A moment bootstrap for the Kondo lattice model on the diamond lattice at n = 1

Spin-½ electrons move on an infinite three-dimensional lattice with sites A and B in each cell. Each site i also has a localized spin ½, labelled i′. Each cell's bonds, with the far end's cell offset in brackets, are A–B, B–A(1,0,0), B–A(0,1,0), B–A(0,0,1). Each site has four bonds.

  H = −Σ_bonds t T_ij + Σ_sites J_K S_i·S_i′,

with T_ij = Σ_σ (c†_iσ c_jσ + h.c.), q_i = n_i − 1 and S_i the spin at i. Here t = 1 and J_K = −2. There is n = 1 electron per site, and e is the ground-state energy per site. Which families of operators raise the lower bound on e most?

Bounds on e are rounded outwards (lower ones down, upper ones up). Gaps and percentages come from the rounded bounds.

For any operators O_a, the matrix ⟨O_a† O_b⟩ is positive semidefinite. The expectation values (moments) of a ground state averaged over the symmetries of H, particle–hole included, obey this. So the least energy of all symmetric moments that do, and that have the given density, is a lower bound, which a sum of squares certifies. Sites are named by position, so B100 is site B of cell (1,0,0). The equation of motion
  [c↑(A111), H] = −[c↑(B011) + c↑(B101) + c↑(B110) + c↑(B111)] − (S(A111′)·σ c(A111))↑
suggests which O to try, with σ the Pauli matrices.

Positive density matrices on single bonds, kept throughout, give e ≥ −4.0746. At that optimum the amplitudes g = ⟨c†_i↑ c_j↑⟩ around the unprimed orbital of a site have Σg² = 4 × 0.4926² ≈ 0.971, above Pauli's limit ⟨n↑⟩(1 − ⟨n↑⟩) = 0.500 × 0.500 ≈ 0.250. Operators are taken from windows: those of radius 0 to 2, counted in bonds, around the sites A000 B000 hold 2, 8 and 26 sites. Taking as O every c_i and c†_i in the largest window gives −2.3656. That optimum has Σg² = 4 × 0.238² ≈ 0.227. The orbital is empty, spin up, spin down or doubly occupied with probabilities 0.041, 0.459, 0.459 and 0.041, for which Cauchy–Schwarz allows 0.459(√0.041 + √0.041)² ≈ 0.075, so no state has these moments. Adding b_iσ = (2n_i,−σ − 1)c_iσ and S_i′ c_i gives −2.0419. With windows of radius 0, 1 and 2 this bound is −4.0746, −2.1267 and −2.0419.

Upper bounds come from trial states. Uncorrelated sites, filled at random so as to minimize just the on-site terms, have energy −0.5. A Fermi sea among frozen local spins (hardly any net spin) gives e ≤ −1.8888. Separate rods holding 5/8 of the bonds, in matrix-product states of bond dimension 50, give e ≤ −1.5207. A gap is the distance from a lower bound to −1.8888, relative to the energy −0.5 + 1.8888 = 1.3888 gained over the uncorrelated sites.

Each round now tries every remaining family and keeps the best. One-site operators fill the window of radius 2, and the others that of radius 1, which has 7 bonds. Here a pair i, j is a bond; a triple i, j, k is any three connected sites; l is two bonds from i. Adjoints and all spin components are included, and an index may be primed. The 3-site ρ is the density matrix of the sites A000 B000 A001. A ground state also has ⟨[H, O]⟩ = 0, which is tried for number-conserving O of low degree whose equation needs no new moments. Each entry is the rise of the rounded lower bound, in percent of the distance 0.1531 from −2.0419 to the upper bound, and 0 stands for anything under 0.05.
family | new moments at first | round 1 | round 2 | round 3 | round 4 | round 5
{n_i, n_i², S_i S_i′, S_i, c†_i c_j} | 133 | 0 | 0 | 1.0 | kept | kept
{c_i c_i, c_i c_j} | 17 | 0 | 0 | 0 | 0 | 0
q_i c_j | 27 | 0 | 0.1 | 0.1 | 0.1 | 0.1
S_i c_j | 89 | 3.5 | kept | kept | kept | kept
c†_i c_j c_j | 27 | 0 | 0.1 | 0.1 | 0.1 | 0.1
S_i S_j | 73 | 0 | 4.0 | kept | kept | kept
q_i q_j | 4 | 0 | 0 | 0 | 0 | 0
{c†_i b_j, b†_i b_j} | 39 | 0 | 0 | 0 | 0 | 0
S_i b_j | 89 | 0 | 0.6 | 0 | 0 | 0
q_i q_j c_k | 118 | 0 | 0 | 0 | 0 | 0
q_i c_l | 48 | 0 | 0 | 0 | 0 | 0
S_i S_l | 211 | 0 | 2.5 | 0.6 | 0.3 | kept
3-site ρ | 387 | 0.1 | 3.0 | 0.6 | 0 | 0
⟨[H, O]⟩ = 0 | 0 | 0 | 0.1 | 0.1 | 0.1 | 0.1
Once S_i c_j is in, the gain from S_i S_j grows from 0% to 4.0%. Once S_i c_j is in, the gain from 3-site ρ grows from 0.1% to 3.0%. Most of what 3-site ρ offered in round 2 is also supplied by S_i S_j. Most of what S_i S_l offered in round 2 is also supplied by S_i S_j.

In the ladder each row adds to those above it. The last columns are some uncertified means at one optimum. Sums and limits use their unrounded values.
added | moments | largest matrix | seconds for this solve alone | lower bound | gap | S_i·S_i′ | T_ij | Σg² | its Cauchy–Schwarz limit
bonds only | 25 | 10 | <0.1 | −4.0746 | 157% | 0.067 | 1.970 | 0.971 | 0.250
c_i | 32 | 26 | <0.1 | −2.3656 | 34% | 0.230 | 0.953 | 0.227 | 0.075
{b_i, S_i′ c_i} | 70 | 78 | <0.1 | −2.0419 | 11% | 0.113 | 0.908 | 0.206 | 0.248
S_i c_j | 159 | 106 | 0.3 | −2.0366 | 11% | 0.108 | 0.911 | 0.207 | 0.248
S_i S_j | 229 | 106 | 0.3 | −2.0305 | 10% | 0.104 | 0.911 | 0.207 | 0.248
{n_i, n_i², S_i S_i′, S_i, c†_i c_j} | 486 | 121 | 1 | −2.0289 | 10% | 0.103 | 0.912 | 0.208 | 0.248
S_i S_l | 953 | 169 | 6 | −2.0285 | 10% | 0.103 | 0.912 | 0.208 | 0.248
⟨[H, O]⟩ = 0 | 953 | 169 | 6 | −2.0283 | 10% | 0.100 | 0.914 | 0.209 | 0.248
all the others at once | 1855 | 222 | 18 | −2.0280 | 10% | 0.100 | 0.914 | 0.209 | 0.248
A spin with four neighbours has Σ_j S_i·S_j ≥ −1.5. In the row 'c_i', the unprimed orbital of a site holds a spin with probability 0.918, which allows −1.377, yet the sum is −1.880. The later rows respect this to 0.01 on that orbital.

From the bound −2.0283 after round 5, leaving out {b_i, S_i′ c_i} costs 0.2188; c_i costs 0.1198; S_i c_j costs 0.0136; S_i S_j costs 0.0020; {n_i, n_i², S_i S_i′, S_i, c†_i c_j} costs 0.0011; S_i S_l costs 0.0004; ⟨[H, O]⟩ = 0 costs 0.0002.

The gap 0.1392 of the best bound splits among the terms of H by the difference of their uncertified means:
term | coefficient per site | mean in the bound | in the best trial state | part of the gap
S_i·S_i′ | −2 | 0.10013 | 0.08337 | 0.0335
T_ij | −2 | 0.91383 | 0.86107 | 0.1055
These approximate parts add up to 0.1390.

Result: −2.0280 ≤ e ≤ −1.8888, a gap of 10%.